Moment hierarchy for the spin-1/2 Heisenberg model on a modulated square-octagon lattice, J = (1, 0.6, 0.5)

Spins 1/2 sit on an infinite square-octagon lattice with a periodic pattern of couplings. Its 2D cell has eight sites (A1 to A4, B1 to B4), and B2(0,1) is B2 shifted by (0,1) cells. Each cell's twelve bonds form three symmetry classes:
class 1, J₁ = 1: A1–A2, A1–A4, A2–A3, A3–A4 (making squares)
class 2, J₂ = 0.6: B1–B2, B1–B3, B2–B4, B3–B4 (making squares)
class 3, J₃ = 0.5: A1–B1, A2–B2(0,1), A3–B4(1,1), A4–B3(1,0) (making dimers)
H = Σ J Sᵢ·Sⱼ counts each bond once, with ħ = 1. Bound the ground-state energy per site, e.

Bounds and proved ranges are rounded outwards (lower ends down, upper ends up), and a tiny safety margin can shift even round values. Gaps and percentages come from the printed numbers.

Let c₁, c₂, c₃ be the means of ⟨S·S⟩ over each class. Then e = 0.5 c₁ + 0.3 c₂ + 0.25 c₃. Squares give a first bound. Their four-spin terms cancel by S×S = iS, and an unbonded pair is given its extreme S·S.
Let S be A1's spin, and L₁ the sum over A2, A4 and L₃ the spin of B1. For U = −2.2 S − 0.5 L₁ − 0.28 L₃ + iS×(L₁ + 0.55 L₃) and V = 1.1 + S·(L₁ + 0.55 L₃),
  0 ≤ U†·U + V² = 4.84 + 6.8 S·L₁ + 4.2515 S·L₃ + L₁² + 1.105 L₁·L₃ + 0.305275 L₃².
On average S·L₁ = 2c₁, S·L₃ = c₃, L₁² ≤ 2, L₁·L₃ ≤ 0.5 and L₃² = 0.75, so 13.6 c₁ + 4.2515 c₃ ≥ −1219433/160000.
Let S be B1's spin, and L₂ the sum over B2, B3 and L₃ the spin of A1. For U = −2.2 S − 0.5 L₂ − 0.28 L₃ + iS×(L₂ + 0.55 L₃) and V = 1.1 + S·(L₂ + 0.55 L₃),
  0 ≤ U†·U + V² = 4.84 + 6.8 S·L₂ + 4.2515 S·L₃ + L₂² + 1.105 L₂·L₃ + 0.305275 L₃².
On average S·L₂ = 2c₂, S·L₃ = c₃, L₂² ≤ 2, L₂·L₃ ≤ 0.5 and L₃² = 0.75, so 13.6 c₂ + 4.2515 c₃ ≥ −1219433/160000.
Multiplying by 0.03676 and 0.02206 and adding gives e ≥ −0.4483 + R, with the remainder R = 0.00007 c₁ − 0.00002 c₂ − 0.00008 c₃ (rounded away from zero). Since c₁ ≥ −3/4, c₂ ≤ 1/4 and c₃ ≤ 1/4, R ≥ −0.00008. So e ≥ −0.4484.

Any state bounds e from above. These repeat a unit along the given cell vectors, perhaps with commuting or disjoint gates on top, so that interval arithmetic can evaluate them on the infinite lattice.
optimized unit | repeated by | e ≤
eight unentangled spins | (1,0) (0,1) | −0.2625 + 10⁻⁶
eight spins with 12 commuting gates exp(−iθSᶻSᶻ), one a bond, in local axes | (1,0) (0,1) | −0.3708
one 16-site cluster | (1,1) (1,−1) | −0.4067
one 16-site cluster joined by three 4-site gates | (1,1) (1,−1) | −0.4093

The matrix ⟨P†Q⟩ over any list of operators is positive semidefinite in every state. A ground state averaged over symmetries keeps its energy, so entries can be equated under translations and 8 point operations, and many vanish or coincide by spin symmetries and time reversal. Optimizing over the remaining entries, or moments, is a semidefinite program, whose dual certificate is verified in interval arithmetic. Lists are centred on A1 and B1, with 1 included, and reach is the sum of an operator's sites' distances from the centre, in bonds. For example, with A1, A2, B1 as sites 0 to 2, the matrix's real part, summed over components, includes
P \ Q | S₀ | S₁ | S₂ | iS₀×S₁ | iS₀×S₂
S₀ | 3/4 | c₁ | c₃ | −c₁ | −c₃
S₁ | c₁ | 3/4 | ⟨S₁·S₂⟩ | c₁ | 0
S₂ | c₃ | ⟨S₁·S₂⟩ | 3/4 | 0 | c₃
iS₀×S₁ | −c₁ | c₁ | 0 | 3/8 − (1/2)c₁ | (1/2)⟨S₁·S₂⟩
iS₀×S₂ | −c₃ | 0 | c₃ | (1/2)⟨S₁·S₂⟩ | 3/8 − (1/2)c₃

rung | operators added (how many at each centre) | moments | e ≥ | relative gap to −0.4093 | uncertified c₁, c₂, c₃ | seconds
1 | Sᵢ to reach 1 (4+4) | 7 | −0.7876 | 92% | −0.75, −0.75, −0.75 | <0.1
2 | Sᵢ to reach 6 (57+57) | 136 | −0.7876 | 92% | −0.75, −0.75, −0.75 | <0.1
3 | Sᵢ·Sⱼ on bonds to reach 7 (33+33) | 236 | −0.5510 | 35% | −0.54, −0.53, −0.50 | 0.1
4 | Sᵢ×Sⱼ on bonds to reach 7 (33+33) | 434 | −0.4258 | 4.0% | −0.46, −0.46, −0.23 | 0.3
5 | rank-2 SᵢSⱼ on bonds to reach 7 (33+33) | 434 | −0.4258 | 4.0% | −0.46, −0.46, −0.23 | 0.4
6 | products of spins two steps apart to reach 2 (24+24) | 758 | −0.4228 | 3.3% | −0.46, −0.46, −0.22 | 0.7
7 | three-spin products to reach 4 (40+40) | 1328 | −0.4186 | 2.3% | −0.46, −0.46, −0.19 | 2
8 | Sᵢ to reach 8 (97+97); Sᵢ·Sⱼ on bonds to reach 11 (72+72); Sᵢ×Sⱼ on bonds to reach 11 (72+72); rank-2 SᵢSⱼ on bonds to reach 11 (72+72); products of spins two steps apart to reach 4 (60+60); three-spin products to reach 7 (96+96) | 4490 | −0.4171 | 1.9% | −0.47, −0.46, −0.18 | 36
Rank 2 is the symmetric traceless part of the tensor product, and pairs two steps apart get all three products. Three-spin products live on connected triples, as Sᵢ(Sⱼ·Sₖ) and Sᵢ·(Sⱼ×Sₖ). The levels of a two-arm star require 2c₁ ≥ −1, but rungs 1, 2 and 3 have −1.50, −1.50 and −1.08. Rung 4 has −0.92.

Starting from rung 7's −0.4186, each group of operators is either dropped or extended by one shell, and the extensions' gains were used to choose rung 8:
operators | e ≥ if dropped | next reach (how many) | moments | e ≥ if extended
Sᵢ | −0.4213 | 7 (76+76) | 1559 | −0.4185
Sᵢ·Sⱼ on bonds | −0.4186 | 9 (51+51) | 1435 | −0.4185
Sᵢ×Sⱼ on bonds | −0.4232 | 9 (51+51) | 1542 | −0.4181
rank-2 SᵢSⱼ on bonds | −0.4186 | 9 (51+51) | 1649 | −0.4186
products of spins two steps apart | −0.4190 | 4 (60+60) | 1663 | −0.4183
three-spin products | −0.4228 | 5 (52+52) | 1575 | −0.4184
Dropping Sᵢ×Sⱼ on bonds costs most, 0.0046 or 49% of that rung's gap. Of the extensions that were run, that of Sᵢ×Sⱼ on bonds gains most, 0.0005 or 5.4% of that rung's gap. Adding Sᵢ·Sⱼ on bonds gained 0.2366 at first, but none of that is lost by dropping them now.

Rung 8 raises the −0.4484 worked out above to −0.4171, with a separate certificate that isn't printed. So −0.4171 ≤ e ≤ −0.4093, which is 0.1468 to 0.1546 below the unentangled state's −0.2625. Quantum Monte Carlo on 800 sites at temperature 1/40 gives an uncertified −0.4139 ± 0.0001, 41% of the way from the lower bound to the upper. Minimizing and maximizing a mean under rung 7 and e ≤ −0.4093 bounds it too.
symmetry-averaged mean | rung 8, uncertified | best trial state | proved range
c₁ | −0.466 | −0.487 | −0.497 to −0.406
c₂ | −0.462 | −0.487 | −0.497 to −0.389
c₃ | −0.183 | −0.080 | −0.338 to −0.048
S·S on A1–A3 (2 steps) | 0.242 | not run | ≥ 0.193
S·S on A1–B2 (2 steps) | 0.113 | not run | 0.019 to 0.192
S·S on A1–B4 (3 steps) | −0.096 | not run | −0.233 to 0.044
S·S on A1–A2(0,−1) (3 steps) | −0.072 | not run | not run
S·S on A1–A3(−1,0) (4 steps) | 0.071 | not run | not run

At other values of J₃, rung 7 and a state with commuting gates, its repeating unit and angles chosen afresh for each row, give these bounds, beside the rung's uncertified means:
J₃ | e ≥ | e ≤ | relative gap | c₁ | c₂ | c₃ | S·S on A1–A3
−0.1 | −0.4005 | −0.3303 | 21% | −0.50 | −0.50 | 0.02 | 0.25
0.1 | −0.4005 | −0.3306 | 21% | −0.50 | −0.50 | −0.02 | 0.25
0.3 | −0.4052 | −0.3481 | 16% | −0.49 | −0.49 | −0.08 | 0.25
0.7 | −0.4436 | −0.3993 | 11% | −0.42 | −0.42 | −0.30 | 0.23
0.9 | −0.4787 | −0.4342 | 10% | −0.38 | −0.37 | −0.39 | 0.21
1.3 | −0.5726 | −0.5245 | 9.2% | −0.29 | −0.27 | −0.54 | 0.17